Three lower bounds compared for a Coulomb-plus-quadratic potential in three dimensions

(a) A particle in three dimensions has H = −∇² + V with V = r²/2 − 1/r (ħ²/2m = 1). E₀ is its lowest energy. Bound E₀ by a solvable potential, by a factorization and by Temple's inequality.
(b) As in (a), with V = r²/2 − 6/r.

Bounds are rounded outwards (lower ones down, upper ones up), and energy variances are rounded up. Gaps, percentages and ratios of misses come from the rounded numbers as printed.

(a) The ground state has no node, so work among radial states. Here ∇²ψ = ψ″ + 2ψ′/r, with weight r².

The Coulomb potential V₀ = −2/r has levels eₙ = −1/(n + 1)². Since
  r(V − V₀ − 3/2) = r³/2 − 3r/2 + 1 = (r − 1)²(r/2 + 1) ≥ 0
min–max gives E₀ ≥ −1 + 3/2 = 1/2.

For real W(r), integrating ‖ψ′ + Wψ‖² by parts gives H = A†A + U, with A = d/dr + W and U = V + div W − W², where div W = W′ + 2W/r (it is enough to treat ψ that vanish near r = 0). As A†A ≥ 0, E₀ ≥ inf U, and a number lies under U if the difference can be written with no negative term. With W = kr + b + a/r, U = (1/2 − k²)r² − 2bkr − 2ak − b² + 3k + (−2ab + 2b − 1)/r + (a − a²)/r², and inf U is largest near a = 0.0282, b = 0.404 and k = 0.599. For W = 7r/12 + 5/12 + 1/(40r),
  div W = 7/4 + 5/(6r) + 1/(40r²) and W² = 49r²/144 + 35r/72 + 73/360 + 1/(48r) + 1/(1600r²)
  U = 23r²/144 − 35r/72 + 557/360 − 3/(16r) + 39/(1600r²)
  r²(U − 527/500) = 23r⁴/144 − 35r³/72 + 4439r²/9000 − 3r/16 + 39/1600 = (r − 6/5)²[(23/144)(r − 37/115)² + 1/46000] + 7r/30000 + 107/200000 ≥ 0
so E₀ ≥ 527/500 = 1.054.

Let E₁ be the next level in this sector. The isotonic potential V₀ = 49r²/100 − 6/(25r²) has levels eₙ = (7/10)(4n + 11/5). Since
  r²(V − V₀ + 9/8) = r⁴/100 + 9r²/8 − r + 6/25 = (25/24)(r − 12/25)² + r⁴/100 + r²/12 ≥ 0
min–max gives E₁ ≥ 217/50 − 9/8 = 643/200 > 16/5. If E₁ ≥ ρ, then (H − E₀)(H − ρ) ≥ 0, so a state of mean energy η < ρ and variance σ² gives Temple's bounds η − σ²/(ρ − η) ≤ E₀ ≤ η.

For ψ = (1 + 5r/3)φ with φ = e^(−5r/3), (H − 1)ψ = (5r³/6 + r²/2 − 170r/27 + 17/3 − 1/r)φ. Averaging over the normalized φ², ⟨rⁿ⁺¹⟩/⟨rⁿ⟩ = 3(n + 3)/10, so ⟨1/r²⟩ = 50/9, ⟨1/r⟩ = 5/3, ⟨r⟩ = 9/10, ⟨r²⟩ = 27/25, ⟨r³⟩ = 81/50, ⟨r⁴⟩ = 729/250, ⟨r⁵⟩ = 15309/2500 and ⟨r⁶⟩ = 45927/3125. Then
  ‖ψ‖² = ⟨25r²/9 + 10r/3 + 1⟩ = 3 + 3 + 1 = 7
  (ψ, (H − 1)ψ) = ⟨25r⁴/18 + 5r³/3 − 1619r²/162 + 85r/27 + 4 − 1/r⟩ = 81/20 + 27/10 − 1619/150 + 17/6 + 4 − 5/3 = 337/300
  ‖(H − 1)ψ‖² = ⟨25r⁶/36 + 5r⁵/6 − 3319r⁴/324 + 85r³/27 + 31816r²/729 − 5861r/81 + 1207/27 − 34/(3r) + 1/r²⟩ = 5103/500 + 5103/1000 − 29871/1000 + 51/10 + 31816/675 − 5861/90 + 1207/27 − 170/9 + 50/9 = 52933/13500
so η = 1 + (337/300)/7 = 2437/2100 and σ² = (52933/13500)/7 − (337/2100)² < 0.535. Thus E₀ ≥ 2437/2100 − 0.535/(16/5 − 2437/2100) > 0.898.

So 1.054 ≤ E₀ ≤ 1.161, a gap of 7.7% of the kinetic energy (1.39). Numerically (uncertified) E₀ ≈ 1.0843. On the same scale the lower bounds 0.500, 1.054 and 0.898 miss it by 42%, 2.2% and 13%, and the upper by 5.5%. Here the factorization comes 0.1863/0.0303 ≈ 6.1 times closer than Temple's inequality.

(b) The Coulomb potential V₀ = −91/(15r) has levels eₙ = −8281/(900(n + 1)²). Since
  r(V − V₀ − 6/25) = r³/2 − 6r/25 + 1/15 = (r − 2/5)²(r/2 + 2/5) + 1/375 ≥ 0
min–max gives E₀ ≥ −8281/900 + 6/25 = −1613/180.

With W = br + a, U = (1/2 − b²)r² − 2abr + 3b − a² + (2a − 6)/r, and inf U is largest near a = 3.00 and b = 0.0812. For W = r/12 + 3,
  div W = 1/4 + 6/r and W² = r²/144 + r/2 + 9
  U = 71r²/144 − r/2 − 35/4
  U + 2521/284 = 71r²/144 − r/2 + 9/71 = (71/144)(r − 36/71)² ≥ 0
so E₀ ≥ −2521/284 > −8.8768.

The Coulomb potential V₀ = −8/r has levels eₙ = −16/(n + 1)². Since
  r(V − V₀ − 7/3) = r³/2 − 7r/3 + 2 = (r − 5/4)²(r/2 + 5/4) + r/96 + 3/64 ≥ 0
min–max gives E₁ ≥ −4 + 7/3 = −5/3.

For ψ = φ = e^(−3r), (H + 9)ψ = (r²/2)φ. Averaging over the normalized φ², ⟨rⁿ⁺¹⟩/⟨rⁿ⟩ = (n + 3)/6, so ⟨r²⟩ = 1/3 and ⟨r⁴⟩ = 5/18. Then
  (ψ, (H + 9)ψ) = ⟨r²/2⟩ = 1/6
  ‖(H + 9)ψ‖² = ⟨r⁴/4⟩ = 5/72
so η = −9 + 1/6 = −53/6 and σ² = 5/72 − (1/6)² = 1/24. Thus E₀ ≥ −53/6 − (1/24)/(−5/3 + 53/6) = −4561/516 > −8.8392.

So −8.8392 ≤ E₀ ≤ −8.8333, a gap of 0.063% of the kinetic energy (9.31). Numerically (uncertified) E₀ ≈ −8.83827. On the same scale the lower bounds −8.9612, −8.8768 and −8.8392 miss it by 1.3%, 0.41% and 0.010%, and the upper by 0.053%. Here Temple's inequality comes 0.03853/0.00093 ≈ 41 times closer than the factorization.